23 + 2 unequal charges on the sphere S² with the logarithmic repulsion −ln r

25 classical particles lie on the unit sphere in ℝ³: 23 of kind A with charge q = 1 and 2 of kind B with charge q = 10. A pair at chord distance r has the energy qq′ times −ln r. Enclose the lowest total energy E₀.

Bounds are rounded outwards (lower ones down, upper ones up). Unless stated otherwise, gaps come from the printed bounds, and shares of the gap are rounded so that they add up.

With t = x·y = 1 − r²/2, two unit charges have f(t) = −½ ln(2 − 2t). The zonal polynomials of S² are P₁ = t, P₂ = (3t² − 1)/2, P₃ = (5t³ − 3t)/2, P₄ = (35t⁴ − 30t² + 3)/8, … By the addition theorem, Σ_ij z_i z_j P_k(t_ij) ≥ 0 for any weights z.

First take z = q. Then any h = Σ c_k P_k ≤ f with c₁, c₂, … ≥ 0 gives E₀ ≥ [1849c₀ − 223h(1)]/2, as Σq = 43 and Σq² = 223. That is the Delsarte–Yudin problem for M = 1849/223 ≈ 8.291 equal particles. If their low multipoles vanished, a particle's partners would have Σ t^j = M⟨t^j⟩ − 1, with the uniform average ⟨t^j⟩, that is −1, 1.7638, −1, 0.6583, … The best h of degree m touches f at the nodes t of their Gauss or Radau rule, with weights w, and proves 111.5 Σ w f. The table uses the unrounded t and w.
m | t (w) | f(t) | lower bound
1 | −0.137 (7.29) | −0.4108 | −334.1
2 | −1 (1.68), 0.121 (5.61) | −0.6931, −0.2819 | −306.3
3 | −0.715 (2.92), 0.249 (4.37) | −0.6163, −0.2034 | −299.9

A single h touches f at the same t for all pairs, whatever their charges. Instead give pairs of the kinds a and b their own h_ab = c_ab + Σ G_k[a, b] P_k ≤ f. If the matrices G_k are positive semidefinite, each multipole term T_k = ½ Σ_ij q_i q_j G_k[a_i, a_j] P_k(t_ij) is nonnegative, and E is a constant plus Σ_pairs qq′(f − h_ab) + Σ T_k. A certificate of degree 4, checked in interval arithmetic, is
h_AA = −0.23001 + 0.6702 P₁ + 0.2947 P₂ + 0.1476 P₃ + 0.0597 P₄
h_AB = −0.27332 + 0.5417 P₁ + 0.1431 P₂ + 0.0205 P₃ − 0.0072 P₄
h_BB = −0.32279 + 0.4379 P₁ + 0.0695 P₂ + 0.0029 P₃ + 0.0009 P₄
The G_k pass an exact positivity test, with determinants 4.2×10⁻⁵, 4.0×10⁻⁶, 7.8×10⁻⁶, 1.9×10⁻⁶. The constant is qq′c_ab for each pair, less ½q² Σ_k G_k[a, a] for each particle:
E₀ ≥ 253 × (−0.23001) + 460 × (−0.27332) + 100 × (−0.32279) − 11.5 × 1.1722 − 100 × 0.5112 = −280.79903.

Semidefinite programs give the best certificates. The middle columns are the dual optimum's nearest shell with at least 0.05 partners, as t (partners), and are uncertified.
degree | A around A | A around B | B around B | lower bound | seconds
1 | 0.078 (22) | −0.173 (23) | −0.493 (1) | −328.3 | 0.07
2 | 0.42 (16.94) | 0.022 (18.35) | −0.487 (1) | −296.9 | 0.1
4 | 0.694 (10.04) | 0.139 (14.43) | −0.432 (0.92) | −280.77 | 0.2
6 | 0.795 (6.38) | 0.226 (11.58) | −0.412 (0.77) | −276.45 | 0.3
8 | 0.828 (4.9) | 0.282 (9.46) | −0.388 (0.74) | −275.429 | 0.4
13 | 0.835 (4.44) | 0.299 (9.07) | −0.374 (0.56) | −275.2558 | 0.5
22 | 0.836 (4.47) | 0.299 (8.78) | −0.374 (0.69) | −275.2536 | 0.8

The best of 800 numerical descents (point group C2v) has its nearest pairs in these ranges (up to four in a row).
pairs | t (partners) | energy of all such pairs
A around A | 0.88 to 0.79 (4.52), 0.57 to 0.27 (6.17), 0.12 to −0.22 (5.22), −0.3 to −0.38 (0.61) | −36.9891
A around B | 0.32 to 0.27 (8), −0.09 (1), −0.18 to −0.24 (6), −0.56 (1) | −187.7981
B around B | −0.37 (1) | −50.3948
So −275.2536 ≤ E₀ ≤ −275.1820. Relative to the correlation energy (the 118.2 saved over random positions), the gap is 21% with a single h of degree 3, and with matrices 45% at degree 1, 18% at 2, 4.7% at 4, 1.1% at 6, 0.21% at 8, 0.062% at 13 and 0.061% at 22.

From unrounded values, the last gap comes from f − h on AA pairs (29%), T₈ (14%), T₁₁ (10%), T₉ (9%) and other terms, each no larger (38% in all). In the degree-22 certificate, the top eigenvectors of G₁, G₂, …, times the charges, weight a B 7.86, 4.4, 0.95, −1.32, −1.79, −0.74, 0.85, 1.73 times as much as an A, against the charge ratio 10.